Bounds on the charge gap of isobenzofuran in the Hubbard model

The molecule is C₈H₆O, with the SMILES c1ccc2cocc2c1. Its nine heavy atoms, numbered in that order, have one π orbital each, and the 10 bonds are 1–2–…–9, 1–9 and 4–8. The Hamiltonian is H = −t Σ hᵢⱼ + Σ εᵢnᵢ + U Σ nᵢ↑nᵢ↓, where hᵢⱼ = Σσ (c†ᵢσ cⱼσ + h.c.) hops along a bond. Here t = 1 and U = 3, so energies are in units of t. The site energy εᵢ is −3.5 on oxygen 6, and 0 elsewhere.

E(N) is the lowest energy of this finite lattice model with N π electrons and any spin. We bound Δ = E(11) + E(9) − 2E(10), the model's ionization energy less its electron affinity.

Bounds are rounded outwards (lower ones down, upper ones up). Differences and percentages come from the printed numbers.

The Hückel levels are −4.0431, −2.1095, −1.2064, −1.1935, −0.2950, 0.5620, 1.2950, 1.2970 and 2.1935, so 10 free electrons close a shell below a gap of 0.8570. Atom by atom, the frontier orbitals are (0.26, −0.26, −0.34, 0.16, 0.54, 0, −0.54, −0.16, 0.34) at −0.2950 and (0.27, 0.27, −0.42, −0.03, 0.47, −0.23, 0.47, −0.03, −0.42) at 0.5620.

energy | N = 9 | N = 10 | N = 11 | second difference
free electrons | −17.4000 | −17.6950 | −17.1330 | 0.8570
least interaction energy | 0 | 3 | 6 | 0
best determinant found (upper bounds) | −10.380 | −9.340 | −6.946 | 1.354
Lanczos vector (upper bounds) | −11.311 | −10.254 | −7.875 | 1.322

The Lanczos vectors have spins 1/2, 0 and 1/2. To prove Δ > 0, lower bounds on E(9) and E(11) must add up to more than 2×(−10.254) = −20.508. For each N we minimize ⟨H⟩ over moments for which ⟨A†B⟩ is a positive semidefinite matrix and ⟨A†(Σnᵢ − N)⟩ = 0, averaging over the symmetry (1↔2, 3↔9, 4↔8, 5↔7), and verify the dual solution in interval arithmetic. For N = 9 and 11 every multiplet has a member with total Sᶻ = ½, so that is fixed too. Rung 0 draws A and B from 1, cᵢσ, nᵢ, nᵢ↑nᵢ↓, cᵢ↑cᵢ↓ and the spins Sᵢ, and each later rung adds a family, all together with adjoints, spin-rotated images and i ↔ j.

rung | added | most moments | seconds | E(9) ≥ | E(10) ≥ | E(11) ≥ | Δ ≥ | Δ ≤
0 | – | 263 | 0.5 | −15.462 | −14.695 | −11.133 | −6.087 | 10.204
1 | nᵢ↓cᵢ↑ on the 9 atoms | 375 | 0.6 | −11.980 | −10.837 | −8.551 | −0.023 | 2.488
2 | Sᶻᵢcⱼ↑ + S⁻ᵢcⱼ↓ on the 10 bonds | 850 | 3.0 | −11.623 | −10.509 | −8.181 | 0.704 | 1.832
3 | Sᶻᵢcₖ↑ + S⁻ᵢcₖ↓ on the 13 pairs i, k two bonds apart | 1970 | 20 | −11.522 | −10.398 | −8.099 | 0.887 | 1.610
4 | nᵢcⱼ↑ on the 10 bonds | 3023 | 72 | −11.493 | −10.383 | −8.063 | 0.952 | 1.580
5 | c†ⱼ↓cᵢ↑cᵢ↓ on the 10 bonds | 4320 | 142 | −11.441 | −10.345 | −8.012 | 1.055 | 1.504

Rung 2 is the first to prove Δ > 0. By the last, 10 electrons are favoured over both 9 and 11 for every chemical potential between −10.254 + 11.441 = 1.187 and −8.012 + 10.254 = 2.242. From rung 3 on, the interaction provably widens the free gap of 0.8570. The last brackets on the three energies are 0.130, 0.091 and 0.137 wide, which makes that on Δ 0.449 wide, or 34% of the trial states' |Δ|.

Rung 3 gives these bounds when it is told less about the sector.

rung 3 with | E(9) ≥ | E(10) ≥ | E(11) ≥ | Δ ≥ | Δ ≤
no condition on Sᶻ | −11.562 | −10.398 | −8.140 | 0.806 | 1.610
only ⟨Σnᵢ⟩ = N | −11.562 | −10.398 | −8.140 | 0.806 | 1.610

These are some of the last rung's uncertified moments, with the symmetry-averaged trial states' in brackets.

moment | N = 9 | N = 10 | N = 11
⟨n₁⟩ | 0.945 (0.946) | 1.016 (1.015) | 1.139 (1.141)
⟨n₃⟩ | 0.923 (0.928) | 1.013 (1.011) | 1.164 (1.167)
⟨n₄⟩ | 0.955 (0.964) | 1.044 (1.046) | 1.126 (1.115)
⟨n₅⟩ | 0.840 (0.822) | 1.033 (1.034) | 1.145 (1.150)
⟨n₆⟩ | 1.676 (1.679) | 1.788 (1.789) | 1.853 (1.854)
Σ⟨nᵢ↑nᵢ↓⟩ | 1.556 (1.631) | 2.012 (2.061) | 2.684 (2.754)